Handy–Bessis bounds for the well x⁸

A particle on the whole line has H = p² + V, with V = x⁸ and ħ = 2m = 1. Bound the lowest level, E₀.

Bounds, including derived ones, are rounded outwards (lower ones down, upper ones up). Widths come from the printed numbers.

The lowest state has no node, so μₜ = ∫xᵗψ dx are the moments of a positive measure. For a test function h, (H − E)h = R with
  R = −h″ + (x⁸ − E)h.
At E = E₀, ∫Rψ dx = 0. Taking h = xᵗ for even t gives
  μₜ₊₈ − Eμₜ − t(t − 1)μₜ₋₂ = 0
With μ₀ = 1, in terms of E, μ₂, μ₄ and μ₆,
  μ₈ = E
  μ₁₀ = 2 + Eμ₂
  μ₁₂ = 12μ₂ + Eμ₄
  μ₁₄ = 30μ₄ + Eμ₆
  μ₁₆ = E² + 56μ₆

Their Hankel matrix must be positive. For instance,
  μ₄μ₈ − μ₆² = Eμ₄ − μ₆² ≥ 0
  μ₆μ₁₀ − μ₈² = −E² + 2μ₆ + Eμ₂μ₆ ≥ 0
Where that fails, some h has R > 0, which the integral above forbids at E₀. At E = 0.8,
  h = x⁴ − 7x² + 13
  h″ = 12x² − 14
  R = x¹² − 7x¹⁰ + 13x⁸ − 0.8x⁴ − 6.4x² + 3.6
R is positive, with minimum 0.66 at x ≈ ±0.779. As h > 0 too, the local energy E + R/h exceeds E, and E₀ > 0.8 (Barta).
At E = 1.1,
  h = x⁶ + 2x⁴ − 30x² + 52.4
  h″ = 30x⁴ + 24x² − 60
  R = x¹⁴ + 2x¹² − 30x¹⁰ + 52.4x⁸ − 1.1x⁶ − 32.2x⁴ + 9x² + 2.36
R is positive, with minimum 0.35 at x ≈ ±0.825. Also h > 0, so E₀ > 1.1.
At E = 1.6,
  h = x⁶ − 15x⁴ + 74x² − 94
  h″ = 30x⁴ − 180x² + 148
  R = x¹⁴ − 15x¹² + 74x¹⁰ − 94x⁸ − 1.6x⁶ − 6x⁴ + 61.6x² + 2.4
R is positive, with minimum 2.4 at x = 0. Here h changes sign at x ≈ ±1.39. Kept only where h < 0, so that hR < 0, the test function is a trial state of energy below E, so E₀ < 1.6.
At E = 1.33,
  h = x⁸ − 6x⁶ − 10x⁴ + 120x² − 183
  h″ = 56x⁶ − 180x⁴ − 120x² + 240
  R = x¹⁶ − 6x¹⁴ − 10x¹² + 120x¹⁰ − 184.33x⁸ − 48.02x⁶ + 193.3x⁴ − 39.6x² + 3.39
R is positive, with minimum 1.3 at x ≈ ±0.330. Here h changes sign at x ≈ ±1.58, so E₀ < 1.33.
The table has the best bounds found as more moments are used, each with an exactly checked h. Diagonalization guides the search for E. The interval's width is relative to the first excitation energy, E₁ − E₀ ≈ 3.53.

moments up to | largest parity block | E₀ | width | seconds
x⁸ | 3 | ≥ −0.1 | — | 0.02
x¹⁰ | 3 | ≥ −0.1 | — | 0.02
x¹² | 4 | ≥ 0.92 | — | 0.02
x¹⁴ | 4 | [1.13, 1.53] | 0.11 | 0.02
x¹⁶ | 5 | [1.13, 1.30] | 0.048 | 0.03
x²⁰ | 6 | [1.214, 1.255] | 0.012 | 0.03
x²⁴ | 7 | [1.217, 1.2270] | 0.0028 | 0.04
x²⁸ | 8 | [1.22558, 1.2270] | 4.0×10⁻⁴ | 0.04
x³² | 9 | [1.22564, 1.22589] | 7.1×10⁻⁵ | 0.05
x⁴⁰ | 11 | [1.2258176, 1.2258221] | 1.3×10⁻⁶ | 0.09

Any positive factor may multiply both the measure and the test function, which changes the recursion. With moments up to x¹⁴, and factors scaled to the diagonalized state's size:

factor | E₀ | width
exp(−0.4x²) | [1.09, 1.59] | 0.14
exp(−x²) | [0.89, 1.33] | 0.12
exp(−2x²) | [1.09, 1.56] | 0.13
exp(−0.3x⁴) | [0.88, 1.35] | 0.13
exp(−0.7x⁴) | [−78.9, 1.42] | 23
exp(−2x⁴) | ≤ 2.2 | —

None of these factors narrows the interval.

Perturbation theory about the oscillator 4x², whose lowest state is exp(−x²), multiplies that state by 1 + h₁ + h₂ + …, with
  h₁ = (453x² − 210x⁴ − 112x⁶ − 48x⁸)/1536
  h₂ = (123044040x² + 84423465x⁴ + 38087700x⁶ + 17809260x⁸ + 6833568x¹⁰ + 2596160x¹² + 560640x¹⁴ + 80640x¹⁶)/165150720
Its partial sums, of the terms as rounded, compare with the best bounds on E₀ as follows.

order | energy term | sum | (sum − nearer bound)/(E₁ − E₀)
0 and 1 | 361/256 ≈ 1.410 | 1.410 | 0.052
2 | ≈ −1.490 | −0.080 | −0.37
3 | ≈ 39.702 | 39.622 | 11

Let E* be the lowest level for odd states. With test functions x h,
  R = −h″ − 2x⁻¹h′ + (x⁸ − E)h
  μₜ₊₈ − Eμₜ − t(t + 1)μₜ₋₂ = 0
  μ₈ = E
  μ₁₀ = 6 + Eμ₂
  μ₁₂ = 20μ₂ + Eμ₄
At E = 4.5,
  h = x¹⁰ − 14x⁸ + 30x⁶ + 400x⁴ − 2000x² + 2615
  h′ = 10x⁹ − 112x⁷ + 180x⁵ + 1600x³ − 4000x
  h″ = 90x⁸ − 784x⁶ + 900x⁴ + 4800x² − 4000
  R = x¹⁸ − 14x¹⁶ + 30x¹⁴ + 400x¹² − 2004.5x¹⁰ + 2568x⁸ + 873x⁶ − 3060x⁴ + 1000x² + 232.5
R is positive, with minimum 13 at x ≈ ±0.948. Also h > 0, so E* > 4.5.
At E = 4.9,
  h = x⁸ − 3x⁶ − 26x⁴ + 135.4x² − 171
  h′ = 8x⁷ − 18x⁵ − 104x³ + 270.8x
  h″ = 56x⁶ − 90x⁴ − 312x² + 270.8
  R = x¹⁶ − 3x¹⁴ − 26x¹² + 135.4x¹⁰ − 175.9x⁸ − 57.3x⁶ + 253.4x⁴ − 143.46x² + 25.5
R is positive, with minimum 1.8 at x ≈ ±0.622. Here h changes sign at x ≈ ±1.68, so E* < 4.9.
Moments up to x⁴⁰ put E* in [4.7558720, 4.755887], and E* − E₀ in [3.5300499, 3.5300694].